Interstitial ordering on the fcc lattice, with V₁ and W

The infinite fcc lattice consists of the integer points (x, y, z) with x + y + z even, with metric R² = x² + y² + z². Each site has an occupation n = 0 or 1, and H = Σ V nᵢnⱼ + Σ W nᵢnⱼnₖ, counting each pair once, with couplings labelled by symmetry class. The particles model guest atoms in the octahedral holes of an fcc host, ignoring any lower symmetry of the host. W acts on every image of the triangle (0,0,0), (1,1,0), (−1,0,1) (24 per site).

class | R² | example | pairs per site
1 | 2 | (0,0,0) to (1,1,0) | 6

Bound the least energy per site E₀ at each filling θ from 0 to 1, for (V₁, W) = (8, 1), (−3, 1), (20, −1), (10, −1), (−6, 1) and (8, −1).

With spatial averages θ = ⟨n⟩, P = ⟨nᵢnⱼ⟩ and T = ⟨nᵢnⱼnₖ⟩, the energy per site is E = 6V₁P₁ + 24WT. An inequality that holds in every state of a small cluster can be averaged over all the cluster's symmetry images. That makes it a linear constraint on these moments in any configuration, periodic or not. Below, a, b, c, … are the values on a cluster's sites, in order, and brackets give the classes of their pairs. Coexisting domains of two structures attain the chord between their points (θ, E). Kanamori's method proves a chord to be E₀ by writing E minus the chord as a sum of nonnegative terms.

For (8, 1), E = 48P₁ + 24T. A search of periodic cells suggests these structures, with moments (θ, P₁, T):
I: the empty lattice; (0, 0, 0); E = 0
II: particles only at (0,0,0), with periods (2,0,0), (0,2,0), (0,0,2) (4-site cell); (1/4, 0, 0); E = 0
III: particles only where y ≡ 0 mod 2 (2-site cell); (1/2, 1/6, 0); E = 8
IV: vacancies only at (0,0,0), with periods (2,0,0), (0,2,0), (0,0,2) (4-site cell); (3/4, 1/2, 1/4); E = 30
V: the full lattice; (1, 1, 1); E = 72

Chord I–II is exact, as E = 48P₁ + 24T ≥ 0.
On the regular tetrahedron a (0,0,0), b (1,1,0), c (1,0,1), d (0,1,1) [all pairs in class 1], the integer N = a+b+c+d has ⟨N⟩ = 4θ and ⟨N²⟩ = 4θ + 12P₁, so (N−1)(N−2) ≥ 0 gives L₁ = 1 − 4θ + 6P₁ ≥ 0.
Chord II–III is exact, as E − (32θ − 8) = 8L₁ + 24T ≥ 0.
On the sites of L₁, N = a+b+c+d has ⟨N⟩ = 4θ and ⟨N²⟩ = 4θ + 12P₁, so (N−2)(N−3) ≥ 0 gives L₂ = 3 − 8θ + 6P₁ ≥ 0.
On the centred triangle a (0,1,−1), b (−1,−1,0), c (0,0,0), d (1,0,1) [ac, bc, cd in class 1; abc, acd, bcd in T], L₃ = ⟨abcd + c(1−a)(1−b)(1−d)⟩ = θ − 3P₁ + 3T ≥ 0.
Chord III–IV is exact, as E − (88θ − 36) = 12L₂ + 8L₃ ≥ 0.
On (0,0,0), (1,1,0) [in class 1], L₄ = ⟨(1−a)(1−b)⟩ = 1 − 2θ + P₁ ≥ 0.
On (0,0,0), (1,1,0), (−1,0,1) [ab, ac in class 1; abc in T], L₅ = ⟨a(1−b)(1−c)⟩ = θ − 2P₁ + T ≥ 0.
Chord IV–V is exact, as E − (168θ − 96) = 96L₄ + 24L₅ ≥ 0.

So at chemical potential μ the ground state has θ = 1/4 for 0 < μ < 32, θ = 1/2 for 32 < μ < 88 and θ = 3/4 for 88 < μ < 168. A linear program at fixed θ also bounds E₀, starting from the range that the one-site moment leaves each term alone (Fréchet's inequalities). The table gives its bound at the θ of II, III and IV as larger clusters are admitted, and the worst gap there, relative to the 57/8 by which IV beats a random arrangement with the same θ, which has E = 297/8.

θ | 1/4 | 1/2 | 3/4 | gap
each term alone (Fréchet) | 0 | 0 | 30 | 112%
plus L on ≤ 3 sites | 0 | 0 | 30 | 112%
plus L on ≤ 4 sites | 0 | 8 | 30 | 0

For (−3, 1), E = −18P₁ + 24T. The candidates are:
I: θ = 0, E = 0
III: θ = 1/2, E = −3
IV: θ = 3/4, E = −3
V: θ = 1, E = 6

Chord I–III is exact, as E + 6θ = 6L₃ + 6T ≥ 0.
Chord III–IV is exact, as E + 3 = L₂ + 8L₃ ≥ 0.
Chord IV–V is exact, as E − (36θ − 30) = 30L₄ + 24L₅ ≥ 0.
So θ = 1/2 for −6 < μ < 0 and θ = 3/4 for 0 < μ < 36.

For (20, −1), E = 120P₁ − 24T. The candidates are:
I: θ = 0, E = 0
II: θ = 1/4, E = 0
VI: particles only where 2x + z ≡ 0, 1 mod 4 (4-site cell); (1/2, 1/6, 1/12); E = 18
VII: vacancies only where x − z ≡ 0 mod 3 (3-site cell); (2/3, 7/18, 5/18); E = 40
VIII: vacancies only where 2x + z ≡ 0 mod 4 (4-site cell); (3/4, 1/2, 1/3); E = 52
V: θ = 1, E = 96

On the sites of L₅, ⟨ab(1−c) + ac(1−b)⟩ = 2P₁ − 2T, so L₆ = P₁ − T ≥ 0.
Chord I–II is exact, as E = 24L₆ + 96P₁ ≥ 0.
On a (0,0,0), b (1,1,0), c (2,2,0), d (1,0,1), e (0,1,1), add these lines, whose means follow the arrows:
  −(a + b + d + e) → −4θ
  ab + ad + ae + bc + bd + be + de → 7P₁
  −(bcd + bce) → −2T
Over 2⁵ states the least sum is −1, so L₇ = 1 − 4θ + 7P₁ − 2T ≥ 0.
Chord II–VI is exact, as E − (72θ − 18) = 6L₁ + 12L₇ ≥ 0.
On the tetrahedron a (−1,−1,0), b (0,0,0), c (1,0,1), d (0,1,1) [ab, bc, bd, cd in class 1; abc, abd in T], L₈ = ⟨a(1−c)(1−d) + bcd(1−a) + (1−a)(1−b)(1−c)(1−d)⟩ = 1 − 3θ + 4P₁ − 2T ≥ 0.
Chord VI–VII is exact, as E − (132θ − 48) = 12L₂ + 12L₈ ≥ 0.
On a (1,0,−1), b (1,−1,0), c (0,0,0), d (2,0,0), e (1,1,0), f (1,0,1), g (0,1,1), add:
  −2(c + e + f + g) − 4(a + b + d) → −20θ
  2(ab + ad + bd + cg + eg + fg) + ac + ae + bc + bf + de + df → 18P₁
  −(acg + aeg + bcg + bfg + deg + dfg) → −6T
Over 2⁷ states the least sum is −8, so L₉ = 4 − 10θ + 9P₁ − 3T ≥ 0.
Chord VII–VIII is exact, as E − (144θ − 56) = 8L₂ + 8L₉ ≥ 0.
Chord VIII–V is exact, as E − (176θ − 80) = 48L₄ + 8L₉ ≥ 0.
So θ = 1/4 for 0 < μ < 72, θ = 1/2 for 72 < μ < 132, θ = 2/3 for 132 < μ < 144 and θ = 3/4 for 144 < μ < 176.

For (10, −1), E = 60P₁ − 24T. The candidates are:
I: θ = 0, E = 0
II: θ = 1/4, E = 0
VI: θ = 1/2, E = 8
VII: θ = 2/3, E = 50/3
V: θ = 1, E = 36

Chord I–II is exact, as E = 24L₆ + 36P₁ ≥ 0.
On a (2,1,−1), b (0,0,0), c (1,1,0), d (2,2,0), e (1,0,1), f (0,1,1), add:
  −(b + c + e + f) → −4θ
  ac + bc + be + bf + cd + ce + cf + ef → 8P₁
  −(abc + ace + cde + cdf) → −4T
Over 2⁶ states the least sum is −1, so L₁₀ = 1 − 4θ + 8P₁ − 4T ≥ 0.
Chord II–VI is exact, as E − (32θ − 8) = 2L₁ + 6L₁₀ ≥ 0.
Chord VI–VII is exact, as E − (52θ − 18) = 2L₂ + 12L₈ ≥ 0.
Chord VII–V is exact, as E − (58θ − 22) = 6L₈ + 4L₉ ≥ 0.
So θ = 1/4 for 0 < μ < 32, θ = 1/2 for 32 < μ < 52 and θ = 2/3 for 52 < μ < 58.

For (−6, 1), E = −36P₁ + 24T. The candidates are:
I: θ = 0, E = 0
IV: θ = 3/4, E = −12
V: θ = 1, E = −12

Chord I–IV is exact, as E + 16θ = 4L₃ + 12L₅ ≥ 0.
Chord IV–V is exact, as E + 12 = 12L₄ + 24L₅ ≥ 0.
So θ = 3/4 for −16 < μ < 0. At θ = 3/4 the linear program's bound, with Fréchet's inequalities always kept, drops from −12 to −15 without L₅. No other single L matters there.

For (8, −1), E = 48P₁ − 24T. The candidates are:
I: θ = 0, E = 0
II: θ = 1/4, E = 0
VI: θ = 1/2, E = 6
V: θ = 1, E = 24

Chord I–II is exact, as E = 24L₆ + 24P₁ ≥ 0.
Chord II–VI is exact, as E − (24θ − 6) = 6L₁₀ ≥ 0.
Chord VI–V is exact, as E − (36θ − 12) = 12L₈ ≥ 0.
So θ = 1/4 for 0 < μ < 24 and θ = 1/2 for 24 < μ < 36.

The searches whose results were kept took 2 s.